A quantum dot of 23 unit cubes in four layers

Layer 1:
· · · · ·
· · · · A
· B C · ·
· · D · ·
· · E · ·

Layer 2:
· · F · ·
· · G H I
J K L · ·
M N O · ·
P Q R · ·

Layer 3:
· · · · ·
· · · S ·
· T · · ·
U · · · ·
· · · · ·

Layer 4:
· · · · ·
· · · V ·
· W · · ·
· · · · ·
· · · · ·

Layers are stacked along z, with x to the right and y up the page. Bound the lowest eigenvalue λ of the continuum −∇² in the union of A to W, with ψ = 0 on its surface. Then bound the probabilities of some well-occupied cubes.

Bounds, including those on probabilities, are rounded outwards (lower ones down, upper ones up). Gaps and the probabilities' ranges come from the printed bounds.

Enlarging the dot lowers λ, so the enclosing 5×5×4 box gives λ ≥ π²(1/25 + 1/25 + 1/16) ≥ 1.406. The ball of the same volume 23, with a radius just under 1.7642, lies lower too (Faber–Krahn), so λ ≥ π²/1.7642² ≥ 3.171. Along a wall-to-wall chord of length ℓ, the kinetic energy is at least π²/ℓ² per unit probability. Summed over the axis-parallel chords through a point, 1/ℓ² is 1/16 + 1/9 + 1/9 = 41/144 in K; 1/25 + 1/9 + 1/4 = 361/900 in L, O and R; 1/9 + 1/9 + 1/4 = 17/36 in M; 1/9 + 1/4 + 1/4 = 11/18 in C; 1/25 + 1/9 + 1 = 259/225 in G; 1/9 + 1/9 + 1 = 11/9 in H, J, N, P and Q; and no less in A, B, D, E, F, I, S, T, U, V and W. So λ ≥ 41π²/144 ≥ 2.810.

A plane section, which costs at least its own lowest level (certified separately), can replace two of the chords. Each cube then pays for its section and for the chord normal to it.

normal | sections and their lower bounds | a cheapest cube | λ ≥
x | CDEFGLOR 3.49; BKNQTW 7.94; JMPU 8.10; HSV 10.96; AI 12.33 | G: 3.49 + π²/9 | 4.58
y | BCJKLTW 4.30; AGHISV 7.62; DMNOU 8.98; EPQR 9.35; F 19.73 | L: 4.30 + π²/25 | 4.69
z | FGHIJKLMNOPQR 2.16; BCDE 9.35; A, S, T, U, V, W 19.73 | K: 2.16 + π²/16 | 2.77

The inscribed 3×3×1 box JKLMNOPQR gives λ ≤ 11π²/9 ≤ 12.07. A better trial state mixes the normalized ground states of four boxes, each extended by zero: u₁ on JKLMNOPQR (3×3×1, level 12.07), u₂ on CDELOR (1×3×2, level 13.44), u₃ on BCKL (2×1×2, level 14.81) and u₄ on MU (1×1×2, level 22.21). Where they overlap, (∫uᵢuⱼ, ∫∇uᵢ·∇uⱼ) is (0.214, 1.01) for u₁u₂; (0.174, 0.812) for u₁u₃; (0.153, 0.718) for u₁u₄; (0.214, 1.30) for u₂u₃. These are rounded to the safe side, and ψ = 10u₁ + 6u₂ + 4u₃ + u₄ has ∫ψ² ≥ 205.932 and ∫|∇ψ|² ≤ 2212.93, so λ ≤ 10.75.

Hersch's method gives each shared face its own number p, and adds p∫ψ² over that face to the energy on one side and −p∫ψ² on the other, which changes nothing in total. Each cube then separates into intervals with these Robin coefficients at their ends (∞ at walls), and λ is at least the lowest cube's level. The table gives each interval's two coefficients and its ground state, with rounded constants and coordinates measured within the cube, and adds up the exact levels, each rounded down.

cube | x ends: ground state | y | z | level ≥
A | (∞, ∞): sin(πx) | (∞, ∞): sin(πy) | (∞, −3.3): sinh(3.29z) | 9.86 + 9.86 − 10.83 = 8.89
B | (∞, −0.8): sin(0.759x) | (∞, ∞): sin(πy) | (∞, −1.6): sinh(1.43z) | 0.57 + 9.86 − 2.04 = 8.39
C | (0.8, ∞): sin(1.96(1−x)) | (0.9, ∞): sin(1.99(1−y)) | (∞, −0.8): sin(0.759z) | 3.83 + 3.97 + 0.57 = 8.37
D | (∞, ∞): sin(πx) | (0.9, −0.9): exp(0.9y) | (∞, −1.2): sinh(0.790z) | 9.86 − 0.81 − 0.63 = 8.42
E | (∞, ∞): sin(πx) | (∞, −0.9): sin(0.542y) | (∞, −1.5): sinh(1.29z) | 9.86 + 0.29 − 1.66 = 8.49
F | (∞, ∞): sin(πx) | (−3.3, ∞): sinh(3.29(1−y)) | (∞, ∞): sin(πz) | 9.86 − 10.83 + 9.86 = 8.89
G | (∞, 2.7): sin(2.41x) | (−2.7, 3.3): sinh(2.70(1−y) + 1.1) | (∞, ∞): sin(πz) | 5.81 − 7.28 + 9.86 = 8.39
H | (−2.7, 2.8): sinh(2.70(1−x) + 2.0) | (∞, ∞): sin(πy) | (∞, 3.3): sin(2.49z) | −7.29 + 9.86 + 6.22 = 8.79
I | (−2.8, ∞): sinh(2.78(1−x)) | (∞, ∞): sin(πy) | (3.3, ∞): sin(2.49(1−z)) | −7.72 + 9.86 + 6.22 = 8.36
J | (∞, −2): sinh(1.92x) | (−0.1, ∞): sin(1.50(1−y)) | (∞, ∞): sin(πz) | −3.67 + 2.26 + 9.86 = 8.45
K | (2, −0.1): sin(1.01x + 0.47) | (1, ∞): sin(2.03(1−y)) | (1.6, 3.3): sin(1.80(1−z) + 0.50) | 1.01 + 4.11 + 3.23 = 8.35
L | (0.1, ∞): sin(1.63(1−x)) | (0.4, 2.7): sin(1.38(1−y) + 0.47) | (0.8, ∞): sin(1.96(1−z)) | 2.66 + 1.90 + 3.83 = 8.39
M | (∞, −0.6): sin(1.05x) | (1.8, 0.1): sin(1.11y + 0.55) | (∞, 3.3): sin(2.49z) | 1.10 + 1.22 + 6.22 = 8.54
N | (0.6, −0.7): cosh(0.733x + 1.2) | (1, −1): exp(y) | (∞, ∞): sin(πz) | −0.54 − 1.00 + 9.86 = 8.32
O | (0.7, ∞): sin(1.92(1−x)) | (1.2, −0.4): sin(0.502y + 0.40) | (1.2, ∞): sin(2.09(1−z)) | 3.68 + 0.25 + 4.37 = 8.30
P | (∞, −0.5): sin(1.17x) | (∞, −1.8): sinh(1.68y) | (∞, ∞): sin(πz) | 1.35 − 2.82 + 9.86 = 8.39
Q | (0.5, −1.1): cosh(1.19x + 0.45) | (∞, −1): y | (∞, ∞): sin(πz) | −1.41 + 9.86 = 8.45
R | (1.1, ∞): sin(2.06(1−x)) | (∞, −1.2): sinh(0.790y) | (1.5, ∞): sin(2.17(1−z)) | 4.24 − 0.63 + 4.72 = 8.33
S | (∞, ∞): sin(πx) | (∞, ∞): sin(πy) | (−3.3, 3.3): exp(−3.3z) | 9.86 + 9.86 − 10.89 = 8.83
T | (∞, ∞): sin(πx) | (∞, ∞): sin(πy) | (−3.3, 3.3): exp(−3.3z) | 9.86 + 9.86 − 10.89 = 8.83
U | (∞, ∞): sin(πx) | (∞, ∞): sin(πy) | (−3.3, ∞): sinh(3.29(1−z)) | 9.86 + 9.86 − 10.83 = 8.89
V | (∞, ∞): sin(πx) | (∞, ∞): sin(πy) | (−3.3, ∞): sinh(3.29(1−z)) | 9.86 + 9.86 − 10.83 = 8.89
W | (∞, ∞): sin(πx) | (∞, ∞): sin(πy) | (−3.3, ∞): sinh(3.29(1−z)) | 9.86 + 9.86 − 10.83 = 8.89

Hence λ ≥ 8.30, set by O, which beats the planes' 4.69. Subdividing tightens this. Each row below uses the optimal p on its grid for the lower bound, and Rayleigh–Ritz with piecewise triquadratic functions for the upper one. Graded parts grow as 1:3:5 from both ends.

parts per side | numbers p | functions | lower | upper | gap/upper | time
1 | 29 | 59 | 8.38 | 9.75 | 14% | 9 ms
2 equal | 392 | 903 | 8.65 | 9.51 | 9.0% | 50 ms
4 equal | 3776 | 9359 | 8.98 | 9.41 | 4.6% | 0.7 s
4 graded | 3776 | 9359 | 9.10 | 9.38 | 3.0% | 0.8 s
6 graded | 13464 | 34199 | 9.21 | 9.36 | 1.6% | 8.9 s

Add a potential ±v where the ground state has probability P. As a trial state it gives λ(±v) ≤ λ ± vP, so with λ ≤ 9.36, Hersch's lower bounds on λ(+v) and λ(−v) confine P.

place | v | λ(+v) ≥ | λ(−v) ≥ | proved range of P | best trial state
K | 5 | 9.78 | 7.35 | 8.4% to 40.2% | 21.0%
L | 5 | 9.78 | 7.60 | 8.4% to 35.2% | 20.5%
O | 5 | 9.67 | 7.69 | 6.2% to 33.4% | 18.0%